Weighted clusters for the spin-1/2 Heisenberg model on a six-coordinated trigonal net, J = (1, 1, 1)

Spins 1/2 sit on an infinite six-coordinated trigonal net. Its 3D cell has six sites (A1 to A6), and A2(0,1,0) is A2 shifted by (0,1,0) cells. Each cell's 18 bonds form three symmetry classes:
class 1, J₁ = 1: A1–A2, A1–A2(0,1,0), A3–A5, A3–A5(1,0,0), A4–A6, A4–A6(0,0,1) (making chains)
class 2, J₂ = 1: A1–A2(0,0,−1), A1–A2(−1,1,0), A3–A5(0,0,−1), A3–A5(1,−1,0), A4–A6(0,−1,0), A4–A6(1,0,1) (making chains)
class 3, J₃ = 1: A1–A4, A1–A5(1,1,−1), A2–A3, A2–A6(1,0,0), A3–A6(0,−1,1), A4–A5 (making chains)
H = Σ J Sᵢ·Sⱼ counts each bond once, with ħ = 1. Bound the ground-state energy per site, e.

Bounds are rounded outwards (lower ones down, upper ones up). Unless stated otherwise, gaps and percentages come from the printed numbers.

Let c₁, c₂, c₃ be the means of ⟨S·S⟩ over each class. Then e = c₁ + c₂ + c₃. Adding angular momenta shows 2c₁ + 2c₂ + 2c₃ ≥ −2 on a six-arm star (A1, A2, A4, A2(0,1,0), A2(0,0,−1), A2(−1,1,0), A5(1,1,−1)). Multiplying by 0.5 gives e ≥ −1.0000.

Any state bounds e from above. These repeat a unit along the given cell vectors, perhaps with commuting or disjoint gates on top, so that interval arithmetic can evaluate them on the infinite lattice.
optimized unit | repeated by | e ≤
six unentangled spins | (1,0,0) (0,1,0) (0,0,1) | −0.625 + 10⁻⁶
six spins with 18 commuting gates exp(−iθSᶻSᶻ), one a bond, in local axes | (1,0,0) (0,1,0) (0,0,1) | −0.7620
one 16-site and one 2-site cluster | (1,1,−1) (1,0,1) (0,1,1) | −0.6906
one 12-site cluster joined by three 4-site gates | (1,1,0) (1,0,1) (0,1,1) | −0.7285

For Anderson's cluster bound, spread one cell's total couplings, 6 for c₁, 6 for c₂ and 6 for c₃, over the matching terms in a cluster, to make an operator W. Averaged over its symmetry copies, ⟨W⟩ = 6e in the ground state, so e ≥ λ/6 for its lowest eigenvalue λ. The weights can be tuned, and other terms added with weights that cancel over equivalent places, since neither changes that average. These are four of 34 clusters tried with tuned weights, each the best trade-off of bound and simplicity in its size range, except IV, picked as a weaker contrast:
I, a pentagon with two of its 20 neighbours and one further site: A1, A2, A3, A5, A4, A1(1,−1,0), A5(1,−1,0), A4(1,−1,0)
II, a pentagon with four of its 20 neighbours and one further site: A1, A2, A3, A5, A4, A1(1,−1,0), A5(1,−1,0), A4(1,−1,0), A1(0,−1,0), A5(1,0,0)
III, A1 with its six neighbours and six further sites: A1, A2, A2(0,1,0), A4, A5(1,1,−1), A2(0,0,−1), A2(−1,1,0), A3(0,1,0), A6(1,0,0), A6(0,0,1), A3(1,1,−1), A6, A3(0,1,−1)
IV, a pentagon with eight of its 20 neighbours: A1, A2, A3, A5, A4, A2(−1,1,0), A3(−1,1,0), A1(0,−1,0), A5(1,0,0), A6, A6(0,0,1), A1(0,0,1), A5(0,0,−1)

The table has certified lower bounds on e, with the number of free weights in brackets. The gap is from a row's best bound to the best trial state's energy, relative to that energy's magnitude, 0.7620.
cluster | sites | bonds by class | equal weights | tuned weights | added pair terms | added four-site terms | gap | seconds
I | 8 | 2+2+5 | −1.2902 | −1.1623 (2) | −1.1623 (3) | none free | 53% | 0.2
II | 10 | 4+2+5 | −1.1767 | −1.0586 (3) | −1.0424 (7) | none free | 37% | 0.3
III | 13 | 6+2+7 | −1.1727 | −0.9627 (5) | −0.8863 (19) | not run | 16% | 3
IV | 13 | 6+4+4 | −1.1069 | −1.0496 (5) | −1.0211 (20) | not run | 34% | 2
On III, tuned weights close 51% of the gap from −1.1727 and added pair terms 19%.

Number the sites of III from 1 to 13. Each row's terms share its weight evenly.
for | terms | equal weight | mean in a ground state of that W | tuned weight
c₁ | 1–2, 1–3 | 2 | −0.092 | 4.65
c₁ | 4–10, 5–11 | 2 | −0.576 | 0.74
c₁ | 4–12, 5–13 | 2 | −0.350 | 0.61
c₂ | 1–6, 1–7 | 6 | −0.488 | 6
c₃ | 1–4, 1–5 | 12/7 | −0.047 | 4.62
c₃ | 2–9, 3–8 | 12/7 | −0.659 | 0.63
c₃ | 8–10, 9–11 | 12/7 | −0.240 | 0.53
c₃ | 12–13 | 6/7 | −0.526 | 0.22
Equal weights let c₃ be −0.659 on 2–9 but −0.047 on the equivalent 1–4. Tuning gives these two terms the weights 0.32 and 2.3, and both means become −0.282 in a mixture of the tuned W's lowest states. For total Sᶻ = 1/2, 3/2, 5/2, 7/2, 9/2, W's lowest levels are −5.7759, −5.7759, −5.7397, −5.3662, −4.9127, and no other sector goes below the least of them. With these rounded weights, interval Cholesky factorization proves W ≥ −5.7760, so e ≥ −0.9627.

That optimum still tells apart operators that the lattice makes equivalent. Added terms equalize the sets (a), (b) and (c) in turn, each the best of up to four tried, using six of the 14 further free weights.
set | added terms | mean just before its turn | weight
(a) | S·S on 1–8, 1–9 | 0.119 | −0.48
(a) | S·S on 1–12, 1–13 | 0.108 | −0.39
(a) | S·S on 2–4, 3–5 | 0.222 | 1.4
(a) | S·S on 4–8, 5–9 | −0.055 | −0.53
(b) | S·S on 1–10, 1–11 | 0.120 | −0.69
(b) | S·S on 2–5, 3–4 | 0.124 | 1.12
(b) | S·S on 4–13, 5–12 | −0.072 | −0.43
(c) | S·S on 2–11, 3–10 | −0.067 | −0.6
(c) | S·S on 4–5 | 0.070 | 0.6
The eight earlier weights are now 5.88, 0.03, 0.09, 6, 5.94, 0.06, 0, 0. With this rounding, W ≥ −5.3470, so e ≥ −0.8912, a gain of 0.0715. With unrounded weights, the three steps bring 65%, 27% and 8% of the gain. The table's −0.8863 comes from a separate certificate, with all 19 free weights tuned to seven decimals.

The best lower bound is the table's entry for III with added pair terms, whose certificate isn't printed. So −0.8863 ≤ e ≤ −0.7620, which is 0.1370 to 0.2613 below the unentangled state's −0.625.
uncertified mean | optimum of cluster III | best trial state | difference × coefficient in e
c₁ | −0.3209 | −0.3059 | 0.0150
c₂ | −0.3527 | −0.3059 | 0.0468
c₃ | −0.2127 | −0.1502 | 0.0625
The last column adds up to 0.1243, which is cluster III's gap.

Retuning cluster III, without added terms, at other values of J₂ gives these bounds, beside its uncertified means:
J₂ | e ≥ | c₁ | c₂ | c₃
0.25 | −0.7219 | −0.37 | −0.23 | −0.30
0.5 | −0.7902 | −0.34 | −0.31 | −0.29
0.75 | −0.8721 | −0.32 | −0.35 | −0.29
1.25 | −1.0593 | −0.29 | −0.40 | −0.27
1.5 | −1.1605 | −0.28 | −0.41 | −0.27
2 | −1.3725 | −0.25 | −0.43 | −0.25
Used as a trial state at another J₂, the original ground state has energy e + (c₂)(J₂ − 1), which can't be below that row's bound. Since e ≤ −0.7620, J₂ = 2 gives c₂ ≥ (−1.3725 + 0.7620)/1 ≥ −0.611 and J₂ = 0.25 gives c₂ ≤ (−0.7219 + 0.7620)/(−0.75) ≤ −0.053.